Finite-size gap criteria for a 5-state chain with a matrix-product ground state

On an infinite chain with the states |0⟩, |1⟩, |2⟩, |3⟩, |4⟩, Ω has amplitudes ⋯A(s₁)A(s₂)⋯, where
A(0) = [[0,1,0], [0,0,−1], [1,0,0]]
A(1) = [[0,0,2], [−1,0,0], [0,−1,0]]
A(2) = [[0,0,1], [2,0,0], [0,1,0]]
A(3) = [[0,2,0], [0,0,1], [−1,0,0]]
A(4) = [[1,0,0], [0,1,0], [0,0,−1]]
In H = Σhᵢ, each h projects 2 adjacent sites on the kernel of their density matrix in Ω. Bound the bulk gap Δ.

All bounds are rounded outwards (lower ones down, upper ones up). The percentage width comes from the printed bounds.

The entries of A(s₁)A(s₂) give the 2-site states that occur in Ω:
(1,1): −|01⟩ + 2|02⟩ + 2|10⟩ − 2|13⟩ + |20⟩ − |23⟩ − 2|31⟩ + 4|32⟩ + |44⟩
(1,2): |04⟩ − 2|11⟩ + 2|12⟩ − |21⟩ + |22⟩ + 2|34⟩ + |40⟩ + 2|43⟩
(1,3): −|00⟩ + |03⟩ − 2|14⟩ − |24⟩ − 2|30⟩ + 2|33⟩ + 2|41⟩ + |42⟩
(2,1): −|00⟩ + |03⟩ − |14⟩ + 2|24⟩ + |30⟩ − |33⟩ − |41⟩ + 2|42⟩
(2,2): |01⟩ − |02⟩ − |10⟩ − 2|13⟩ + 2|20⟩ + 4|23⟩ − |31⟩ + |32⟩ + |44⟩
(2,3): |04⟩ − 2|11⟩ − |12⟩ + 4|21⟩ + 2|22⟩ − |34⟩ − |40⟩ + |43⟩
(3,1): |04⟩ + |11⟩ − 2|12⟩ − |21⟩ + 2|22⟩ − |34⟩ − |40⟩ + |43⟩
(3,2): |00⟩ + 2|03⟩ − |14⟩ + |24⟩ − |30⟩ − 2|33⟩ + |41⟩ − |42⟩
(3,3): 2|01⟩ + |02⟩ + |10⟩ − |13⟩ − |20⟩ + |23⟩ − 2|31⟩ − |32⟩ + |44⟩
They span 9 of 25 dimensions. Products of length 2 span all 3×3 matrices and 3 sites have exactly 9 zero-energy states. So on any longer stretch those differ only by their end indices, and Ω is the infinite chain's only one. The range of h is the orthogonal complement, spanned by these vectors:
|30⟩ + |41⟩; |00⟩ + |24⟩ + |33⟩; |03⟩ − |24⟩ + |30⟩; |00⟩ − |03⟩ − |14⟩ − |24⟩ − |33⟩ + |42⟩; |03⟩ + 2|14⟩ − |30⟩ + |42⟩
|02⟩ − |10⟩; |02⟩ + |10⟩ + |23⟩ + |31⟩ − |44⟩; |01⟩ − |02⟩ + |20⟩ − |23⟩ − |31⟩ − |44⟩; 2|13⟩ + |20⟩ − |31⟩ + |44⟩; 2|01⟩ − |10⟩ − |23⟩ + |31⟩ + |32⟩ + |44⟩; |13⟩ − |20⟩ + |23⟩ − |31⟩ + |32⟩ − 2|44⟩
|22⟩ + |40⟩ − |43⟩; |04⟩ + |34⟩ − |40⟩ − |43⟩; 2|04⟩ − |22⟩ − |34⟩ + |40⟩; 2|11⟩ + |12⟩ + |21⟩ + |22⟩ + |34⟩; |11⟩ − 2|12⟩ + |21⟩ + 3|34⟩ + |40⟩

H² is H plus anticommutators, and only those of overlapping terms can be negative. Projectors obey {h₁,h₂} ≥ −c(h₁ + h₂), where c² is the largest eigenvalue x < 1 of h₁h₂. Its distinct blocks with such an x above 0:
On the 41 states connected to |000⟩ h₁ and h₂ have ranks 26 and 26; x = 0.8407
On the 42 states connected to |001⟩ h₁ and h₂ have ranks 27 and 27; x = 0.6890
On the 42 states connected to |004⟩ h₁ and h₂ have ranks 27 and 27; x = 0.6664
So c ≤ 0.917: H² ≥ (1 − 2c)H has coefficient −0.834 and fails.

Finite-size criteria. Let εₘ be the least nonzero level of m consecutive terms. Here ε₃ ≥ 0.1224, so for weights wⱼ the translates of (Σwⱼhⱼ)² sum to at least ε₃(Σwⱼ)²H/3, by Cauchy–Schwarz. That sum counts the products of terms n apart with weight qₙ = Σwⱼwⱼ₊ₙ. Compared with q₁H², it lacks only products of commuting terms, which are ≥ 0, and h² = h bounds its excess.
Knabe's flat weights: w = (1, 1, 1), q = (3, 2, 1), so 2H² + H ≥ (3²/3)·0.1224H, which is empty unless ε₃ > 1/3.
Gosset and Mozgunov's j(m + 1 − j): w = (3, 4, 3), q = (34, 24, 9), so 24H² + 10H ≥ (10²/3)·0.1224H, which is empty unless ε₃ > 3/10.

The transfer map E(X) = ΣA(s)XA(s)ᵀ is [[1,5,5], [5,1,2], [2,2,1]] on X₁₁,X₂₂,X₃₃ and [[1,1,0], [3,−1,−2], [−1,−1,−1]] on X₁₂,X₂₃,X₃₁ (likewise transposed). From (x + 4)(x + 1)(x − 8)(x³ + x² − 6x − 4)² = 0 its top eigenvalue is λ = 8, with left eigenvector L = diag(1, 1, 1) and right R = diag(15, 13, 8). The next in modulus is −4, so the correlation length is 1.44.

One site has density matrix [[12,0,0,1,0], [0,20,−9,0,0], [0,−9,27,0,0], [1,0,0,25,0], [0,0,0,0,12]]/96. A single mode Σₓe^(ikx)(Oₓ − ⟨O⟩)Ω is orthogonal to Ω, so Δ is at most its energy f/S, where f and S are the Fourier sums over all x of ⟨O₀†HOₓ⟩ and of the connected Cₓ = ⟨O₀†Oₓ⟩. Cₓ and S come from unrounded values. The 9 best distinct bounds from the |s⟩⟨t|, with k the best multiple of π/2 or π/3 for each O:
O | ⟨O⟩ | C₀, C₁, C₂ | f | k | S | Δ ≤
|1⟩⟨0| | 0 | 1/8, −3/256, 61/18432 | 0.1385 + 0.002366 cos k | π | 0.1610 | 0.846
|1⟩⟨3| | 0 | 25/96, 17/384, 47/2304 | 0.2296 − 0.008515 cos k | 0 | 0.3984 | 0.555
|2⟩⟨0| | 0 | 1/8, −1/576, 1/1536 | 0.12439 + 0.018671 cos k | π | 79/606 | 0.811
|2⟩⟨1| | −3/32 | 613/3072, −193/9216, 65/9216 | 0.2081 − 0.001271 cos k | π | 0.2677 | 0.783
|2⟩⟨2| | 9/32 | 207/1024, −103/3072, 103/6144 | 0.2349 − 0.003779 cos k | π | 0.3363 | 0.710
|2⟩⟨4| | 0 | 1/8, 13/768, −7/3072 | 0.118 + 0.00262 cos k | 0 | 0.155 | 0.779
|3⟩⟨0| | 1/96 | 0.125, −109/9216, 125/9216 | 0.13624 + 0.013770 cos k | π | 0.20717 | 0.592
|3⟩⟨1| | 0 | 5/24, 17/384, 47/2304 | 0.2115 − 0.003487 cos k | 0 | 0.3464 | 0.601
|3⟩⟨4| | 0 | 1/8, 29/2304, 0.00808 | 0.1322 + 0.01981 cos k | 0 | 133/786 | 0.899
Optimizing a plane wave of one tensor B that replaces the A's on 1, 2, 3 sites (36, 180, 900 parameters, 7 s) gives Δ ≤ 0.152, 0.139, 0.137 at k = π.

The lower bounds from each length follow, but no length makes a finite-size criterion positive. A semidefinite program also finds a γ for which H² − γH splits into positive m-term pieces and positive distant products, so Δ ≥ γ.
m | largest matrix | εₘ ≥ | unknowns in the program | γ | seconds
2 | 42 | 0.0830 | 51 | fails (≈ −0.43) | 0.06
3 | 209 | 0.1224 | 2301 | 0.100 | 6

So 0.100 ≤ Δ ≤ 0.137, a width of 27% of the upper bound.